A particle in a convex octagon

The vertices are A(1, 0), B(8, 1), C(9, 2), D(9, 4), E(8, 8), F(4, 7), G(1, 6) and H(0, 1). Bound the lowest eigenvalue λ of the continuum −∇² with hard walls.

Bounds are rounded outwards (lower ones down, upper ones up), and mean energies are rounded up. Gaps and errors come from the printed bounds.

Each side has a linear function d that vanishes on it, and a point's distance from it is d/|∇d|.

side | function | length | value at (5, 4) | length/distance
AB | d₁ = 7y + 1 − x | 5√2 | 24 | 25/12
BC | d₂ = y + 7 − x | √2 | 6 | 1/3
CD | d₃ = 9 − x | 2 | 4 | 1/2
DE | d₄ = 40 − 4x − y | √17 | 16 | 17/16
EF | d₅ = x + 24 − 4y | √17 | 13 | 17/13
FG | d₆ = x + 17 − 3y | √10 | 10 | 1
GH | d₇ = 5x + 1 − y | √26 | 22 | 13/11
HA | d₈ = x + y − 1 | √2 | 8 | 1/4

The area is S = 53.5, the perimeter P = 28.407, and the last column adds up to Q = 7.7187. As 17d₁ + 3d₄ + 29d₅ = 833, the inradius is R ≤ 833/(85√2 + 3√17 + 29√17) ≤ 3.304. With j = 2.4048255… the first zero of J₀, the classical inequalities for convex regions give:

name | inequality | bound
Hersch | λ ≥ (π/2R)² | 0.2260
Makai | λ ≥ (πP/4S)² | 0.1739
Faber–Krahn | λ ≥ πj²/S | 0.3395
Pólya–Szegő | λ ≤ j²Q/2S | 0.4172
Pólya | λ ≤ (πP/2S)² | 0.6957

Next, |∇ψ|² = (∂yψ)² + (∂xψ)². The longest chords in these directions are 7×(0, 1) (between E and B) and (44/5)×(1, 0) (between C and (1/5, 2)). On a chord t×v, the squared derivative along v costs at least π²/t², so λ ≥ π²(1/49 + 25/1936) ≥ 0.3288.

Barta's bound is the infimum of −∇²φ/φ for a positive φ. With φ = d₁^0.7 d₂^0.4 d₄^0.9 d₅^0.7 d₆^0.2 d₇^0.7 d₈^0.5 that ratio is

10.5/d₁² + 0.48/d₂² + 1.53/d₄² + 3.57/d₅² + 1.6/d₆² + 5.46/d₇² + 0.5/d₈² − 4.48/(d₁d₂) + 3.78/(d₁d₄) + 28.42/(d₁d₅) + 6.16/(d₁d₆) + 11.76/(d₁d₇) − 4.2/(d₁d₈) − 2.16/(d₂d₄) + 2.8/(d₂d₅) + 0.64/(d₂d₆) + 3.36/(d₂d₇) + 0.36/(d₄d₆) + 23.94/(d₄d₇) + 4.5/(d₄d₈) − 3.64/(d₅d₆) − 8.82/(d₅d₇) + 2.1/(d₅d₈) − 2.24/(d₆d₇) + 0.4/(d₆d₈) − 2.8/(d₇d₈).

Exact Bernstein coefficients on 34 triangles show it to be at least 0.282. At (4.8, 3.6), where d = (21.4, 5.8, 4.2, 17.2, 14.4, 11, 21.4, 7.4), it is 0.2827. This bound is below Faber–Krahn's.

Crouzeix–Raviart elements prove λ₂ ≥ 0.785, so Temple's bound is mean − variance/(0.785 − mean). The trial states are d₁d₂d₃d₄d₅d₆d₇d₈ times a polynomial. The mean energy and variance below belong to the polynomial that is best for Temple, and Rayleigh's upper bound has its own.

degree | terms | mean | variance | Temple | Rayleigh | gap/Rayleigh | time
0 | 1 | 0.4368 | 0.1125 | 0.1137 | 0.4368 | 74% | 5 ms
1 | 3 | 0.4774 | 0.09625 | 0.1644 | 0.4259 | 61% | 6 ms
2 | 6 | 0.4692 | 0.08683 | 0.1942 | 0.4004 | 51% | 8 ms
4 | 15 | 0.4712 | 0.07947 | 0.2179 | 0.3874 | 44% | 10 ms
6 | 28 | 0.4733 | 0.07525 | 0.2318 | 0.3821 | 39% | 20 ms
8 | 45 | 0.47535 | 0.072042 | 0.2426 | 0.3798 | 36% | 40 ms

Lehmann–Goerisch with 1096 quintic finite-element functions gives 0.3772653 ≤ λ ≤ 0.3772657. Measured from the latter, Temple's error at degree 8 is about 53 times Rayleigh's. At F, with 175.6°, ψ grows as r^1.03, but these polynomials as r².